Particular solutions in a convex triangle

The vertices are A(0, 0), B(5, 1) and C(0, 3), anticlockwise. Enclose the lowest eigenvalues of the continuum −∇² with hard walls.

Bounds are rounded outwards (lower ones down, upper ones up), and the relative error ε is rounded up.

In polar coordinates about a corner, with θ = 0 on the next side and continuous across the polygon, write [ν] = J_ν(1.84r) sin νθ. If ν is a multiple of 180°/angle, this vanishes on both adjacent sides. The sum u of the terms below solves −∇²u = 1.84²u exactly, and is fitted to be small on the walls. Every fit starts from an accurate finite-element estimate of the level.

corner | angle | terms | r, θ at (1.2, 1.4) | value there
A | 78.69° | 0.56[2.287] + 0.18[4.575] + 0.15[6.862] | 1.844, 38.1° | 0.263
B | 33.11° | 0.39[5.436] | 3.821, 15.8° | 0.141
C | 68.20° | 1.31[2.639] − 0.58[5.279] + 0.18[7.918] | 2.000, 36.9° | 0.594

side | u at its midpoint, corner by corner | proved bound on its size along the side
AB | −0.008 | 0.026
BC | −0.0063 | 0.016
CA | 0.0033 | 0.014

On the disc of radius 1 about (1.2, 1.4), the angular mean of u is 0.998 J₀(1.84r), whose square integrates to 0.998²π×1²(J₀² + J₁²), with J₀ = 0.317 and J₁ = 0.582 at the rim. So ‖u‖ ≥ 1.17. Then ε = (wall maximum)√area/‖u‖ ≤ 0.026√7.5/1.17 ≤ 0.061, and Moler–Payne puts a level between 1.84²/(1 ± ε), in [3.19, 3.61]. It is λ₁, since finite elements prove λ₂ ≥ 6.45. Longer sums, with the wavenumber refitted, give:

terms | relative error ε | lower | upper | time
8 | 0.040 | 3.25 | 3.53 | 40 ms
16 | 0.0050 | 3.370 | 3.404 | 70 ms
24 | 0.0013 | 3.3825 | 3.3914 | 90 ms
32 | 0.00057 | 3.3850 | 3.3890 | 0.1 s
40 | 0.00026 | 3.3860 | 3.3879 | 0.1 s
48 | 0.00015 | 3.3864 | 3.3875 | 0.2 s

With one corner left out and all 24 terms placed at the others, ε is 0.00096 without A (ν = 2.287), 0.00073 without B (ν = 5.436) and 0.00031 without C (ν = 2.639).

Higher levels are enclosed in the same way, and numbered by finite-element bounds on their neighbours.

level | the one before ≤ | the next ≥ | ε, 48 terms | enclosure
2 | 3.39 | 9.13 | 0.00032 | 6.5184 to 6.5227
3 | 6.53 | 10.2 | 0.00093 | 9.243 to 9.261
4 | 9.26 | 14.2 | 0.00045 | 10.4138 to 10.4233